Moment hierarchy for a compass-type model on the square-octagon lattice, K = (1, 1)

Spins 1/2 with Pauli matrices σ = (X, Y, Z) sit on the infinite square-octagon lattice (4.8²). Its 2D cell has four sites (A1 to A4), and A3(0,−1) is A3 shifted by (0,−1) cells. Each cell's six bonds form two symmetry classes:
class 1, K₁ = 1: x-bonds A1–A2, A1–A4, A2–A3, A3–A4 (making squares)
class 2, K₂ = 1: y-bond A1–A3(0,−1); z-bond A2–A4(1,0) (making dimers)
H = Σ K σᵞᵢσᵞⱼ counts each bond once. Here γ is the bond's own axis. Bound the ground-state energy per site, e.

Bounds and proved ranges are rounded outwards (lower ends down, upper ends up), and a tiny safety margin can shift even round values. Gaps and percentages come from the printed numbers.

Let k₁, k₂ be the means of ⟨σᵞσᵞ⟩ over each class. Then e = k₁ + 0.5 k₂. A symmetry that permutes the bonds' axes permutes X, Y and Z with them, by a rotation that includes time reversal if the permutation is odd. Squares give a first bound. Products are symmetrized, so that anticommuting strings cancel, and a string outside H is bounded by ±1.
Call A1 site 0 and A2, A4, A3(0,−1) sites 1 to 3, with T₁ = X₀X₁+X₀X₂ and T₂ = Y₀Y₃. For V = 2.2 + T₁ + T₂,
  0 ≤ V² = 4.84 + 4.4 T₁ + 4.4 T₂ + T₁² + 2T₁T₂ + T₂².
On average T₁ = 2k₁, T₂ = k₂, T₁² ≤ 4, T₁T₂ = 0 and T₂² = 1, so 8.8 k₁ + 4.4 k₂ ≥ −9.84.
Multiplying by 5/44 gives e ≥ −1.1182.

Any state bounds e from above. These repeat a unit along the given cell vectors, perhaps with commuting or disjoint gates on top, so that interval arithmetic can evaluate them on the infinite lattice.
optimized unit | repeated by | e ≤
four unentangled spins | (1,0) (0,1) | −1 + 10⁻⁶
four spins with 6 commuting gates exp(−iθSᶻSᶻ), one a bond, in local axes | (1,0) (0,1) | −1.0624
one 16-site cluster | (2,0) (0,2) | −1.0310
one 16-site cluster joined by four 4-site gates | (2,0) (1,−2) | −1.0626

The matrix ⟨P†Q⟩ over any list of operators is positive semidefinite in every state. A ground state averaged over symmetries keeps its energy, so entries can be equated under translations and 8 point operations, and many vanish or coincide by spin symmetries and time reversal. Optimizing over the remaining entries, or moments, is a semidefinite program, whose dual certificate is verified in interval arithmetic. The list is centred on A1, with 1 included, and reach is the sum of an operator's sites' distances from the centre, in bonds. For example, with A1, A2, A3(0,−1), A4 as sites 0 to 3, the matrix's real part includes
P \ Q | X₀ | X₁ | X₃ | iZ₀Y₂
X₀ | 1 | k₁ | k₁ | k₂
X₁ | k₁ | 1 | ⟨X₁X₃⟩ | 0
X₃ | k₁ | ⟨X₁X₃⟩ | 1 | 0
iZ₀Y₂ | k₂ | 0 | 0 | 1

rung | operators added (how many) | moments | e ≥ | relative gap to −1.0626 | uncertified k₁, k₂ | seconds
1 | X, Y, Z to reach 1 (12); H's own bond strings to reach 1 (3) | 3 | −1.1181 | 5.2% | −0.89, −0.45 | <0.1
2 | X, Y, Z to reach 8 (291); H's own bond strings to reach 15 (129) | 228 | −1.1181 | 5.2% | −0.89, −0.45 | 0.4
3 | other Pauli strings on bonds to reach 15 (1032) | 232 | −1.0852 | 2.1% | −0.92, −0.34 | 0.5
4 | products of spins two steps apart to reach 14 (1692) | 382 | −1.0723 | 0.91% | −0.92, −0.31 | 1
5 | three-spin products to reach 19 (4536) | 662 | −1.0635 | 0.085% | −0.93, −0.26 | 4
6 | three-spin products to reach 20 (4833) | 676 | −1.0635 | 0.085% | −0.93, −0.26 | 4
Three-spin products live on connected triples.

Starting from rung 5's −1.0635, each group of operators is either dropped or extended by one shell:
operators | e ≥ if dropped | next reach (how many) | moments | e ≥ if extended
X, Y, Z | −1.0635 | not run | – | –
H's own bond strings | −1.0654 | not run | – | –
other Pauli strings on bonds | −1.0635 | not run | – | –
products of spins two steps apart | −1.0636 | not run | – | –
three-spin products | −1.0723 | 20 (4833) | 676 | −1.0635

Rung 5 raises the −1.1182 worked out above to −1.0635, with a separate certificate that isn't printed. So −1.0635 ≤ e ≤ −1.0626. Diagonalizing 16 sites with periods (2,0) (0,2) gives an uncertified −1.0629. Minimizing and maximizing a mean under rung 5 and e ≤ −1.0626 bounds it too.
symmetry-averaged mean | rung 6, uncertified | best trial state | proved range
k₁ | −0.935 | −0.937 | −0.950 to −0.918
k₂ | −0.258 | −0.251 | −0.289 to −0.227

At other values of K₂, rung 5 and a state with commuting gates, its repeating unit and angles chosen afresh for each row, give these bounds, beside the rung's uncertified means:
K₂ | e ≥ | e ≤ | relative gap | k₁ | k₂
0.25 | −1.0040 | −1.0039 | 0.010% | −1.00 | −0.06
0.5 | −1.0157 | −1.0156 | 0.0098% | −0.98 | −0.13
0.75 | −1.0355 | −1.0351 | 0.039% | −0.96 | −0.19
1.25 | −1.1001 | −1.0976 | 0.23% | −0.90 | −0.33
1.5 | −1.1456 | −1.1406 | 0.44% | −0.84 | −0.40
2 | −1.2656 | −1.2499 | 1.3% | −0.70 | −0.56